Stacking of close-packed layers, with V₂, V₃ and V₄

An infinite stack of close-packed layers has each layer in position A, B or C, unlike the one below. Let δₖ be 1 if layers i − k and i have the same position, and 0 otherwise. The energy is the sum over i of w = V₂δ₂ + V₃δ₃ + V₄δ₄. Bound the least energy per layer, E₀, over all sequences, for (V₂, V₃, V₄) = (1, 2, 1), (4, 5, 1) and (−1, 2, 2).

Call a layer h if its two neighbours have the same position, and c otherwise. Then δ₂ = 1 after h, δ₃ = 1 after cc and δ₄ = 1 after chc, hch or hhh. A sequence is a walk v → v′ on 4 states, the last two symbols, and w(x) is the cost of appending x. For any function u, u(v′) − u(v) telescopes, so E₀ ≥ min [w + u(v′) − u(v)] over all steps. Any cycle's mean cost is an upper bound, and the best u reaches the minimum mean cycle.

For (1, 2, 1), no step is cheaper than appending c to hh, so E₀ ≥ 0. Let fₖ(v) = min [w + fₖ₋₁(v′)], with f₀ = 0, be the least cost of k steps from v.

v | w(c) | w(h) | f₁ | f₂ | f₃ | f₄
cc | 2 | 1 | 1 | 2 | 2 | 4
ch | 1 | 1 | 1 | 1 | 3 | 4
hc | 2 | 2 | 2 | 3 | 3 | 4
hh | 0 | 2 | 0 | 2 | 3 | 3

Cutting the walk into free pieces of k steps gives E₀ ≥ min fₖ/k = 0, 1/2, 2/3, 3/4. Karp's algorithm finds the cycle (chh) = 9R, which gives E₀ ≤ 1, leaving gaps of 100%, 50%, 33%, 25%. Gaps are relative to the full range of the energy per layer, from the minimum to the maximum mean cycle, 1. Take u = min [fₖ − k] over k = 0 to 4. Then no excess Δ = w + u(v′) − u(v) − 1 is negative:

v | u | Δ(c) | Δ(h)
cc | −1 | 1 | 0
ch | −1 | 1 | 0
hc | 0 | 0 | 0
hh | −1 | 0 | 1

Δ vanishes along hh → hc → ch → hh, which repeats (chh), the polytype 9R with layers ABCBCACAB, so E₀ = (2V₂ + V₄)/3 = 1. Other cycles, such as (cchh) = 12R, have no excess either. In all, 5 steps on 4 states lie on such cycles. The largest eigenvalue of their adjacency matrix is the root 1.2207 of x⁴ − x − 1, whose logarithm, 0.199, is the residual entropy per layer. Now vary V₄ alone. As E₀ is concave, certificates at the crossings and limits (not shown) prove the whole table.

a ground state | E₀ | range
(ch) = 4H | (1 + 2V₄)/2 | V₄ ≤ 1/4
(chh) = 9R | (2 + V₄)/3 | 1/4 ≤ V₄ ≤ 1
(cchh) = 12R | 1 | V₄ ≥ 1

For (4, 5, 1), no step is cheaper than appending c to hh, so E₀ ≥ 0.

v | w(c) | w(h) | f₁ | f₂ | f₃ | f₄
cc | 5 | 4 | 4 | 5 | 8 | 11
ch | 1 | 4 | 1 | 4 | 7 | 10
hc | 5 | 5 | 5 | 6 | 9 | 12
hh | 0 | 5 | 0 | 5 | 6 | 9

So E₀ ≥ min fₖ/k = 0, 2, 2, 9/4. Karp's algorithm finds the cycle (ch) = 4H, which gives E₀ ≤ 3, leaving gaps of 150%, 50%, 50%, 38%. Gaps are relative to the full range, 2. Take u = min [fₖ − 3k] over k = 0 to 4. Then no excess Δ = w + u(v′) − u(v) − 3 is negative:

v | u | Δ(c) | Δ(h)
cc | −1 | 2 | 0
ch | −2 | 0 | 0
hc | 0 | 1 | 0
hh | −3 | 0 | 2

Δ vanishes along ch → hc → ch, which repeats (ch), the polytype 4H with layers ABCB, so E₀ = (V₂ + 2V₄)/2 = 3. Other cycles, such as (chh) = 9R, have no excess either. In all, 4 steps on 3 states lie on such cycles. The largest eigenvalue of their adjacency matrix is the root 1.3247 of x³ − x − 1, whose logarithm, 0.281, is the residual entropy per layer. Now vary V₃ alone.

a ground state | E₀ | range
(c) = 3C | V₃ | V₃ ≤ 5/2
(cch) = 6H | (5 + V₃)/3 | 5/2 ≤ V₃ ≤ 4
(ch) = 4H | 3 | V₃ ≥ 4

For (−1, 2, 2), no step is cheaper than appending h to cc, so E₀ ≥ −1.

v | w(c) | w(h) | f₁ | f₂ | f₃ | f₄
cc | 2 | −1 | −1 | −2 | −2 | −1
ch | 2 | −1 | −1 | −1 | 0 | −1
hc | 2 | 1 | 1 | 0 | 0 | 0
hh | 0 | 1 | 0 | 1 | 0 | 0

So E₀ ≥ min fₖ/k = −1, −1, −2/3, −1/4. Karp's algorithm finds the cycle (chh) = 9R, which gives E₀ ≤ 0, leaving gaps of 50%, 50%, 33%, 13%. Gaps are relative to the full range, 2. Take u = min [fₖ] over k = 0 to 4. Then no excess Δ = w + u(v′) − u(v) is negative:

v | u | Δ(c) | Δ(h)
cc | −2 | 2 | 0
ch | −1 | 3 | 0
hc | 0 | 0 | 0
hh | 0 | 0 | 1

Δ vanishes along hh → hc → ch → hh, which repeats (chh), the polytype 9R with layers ABCBCACAB, so E₀ = (2V₂ + V₄)/3 = 0. Other cycles, such as (cchh) = 12R, have no excess either. In all, 5 steps on 4 states lie on such cycles. The largest eigenvalue of their adjacency matrix is the root 1.2207 of x⁴ − x − 1, whose logarithm, 0.199, is the residual entropy per layer. Now vary V₃ alone.

a ground state | E₀ | range
(c) = 3C | V₃ | V₃ ≤ −2/3
(cchh) = 12R | (V₃ − 2)/4 | −2/3 ≤ V₃ ≤ 2
(chh) = 9R | 0 | V₃ ≥ 2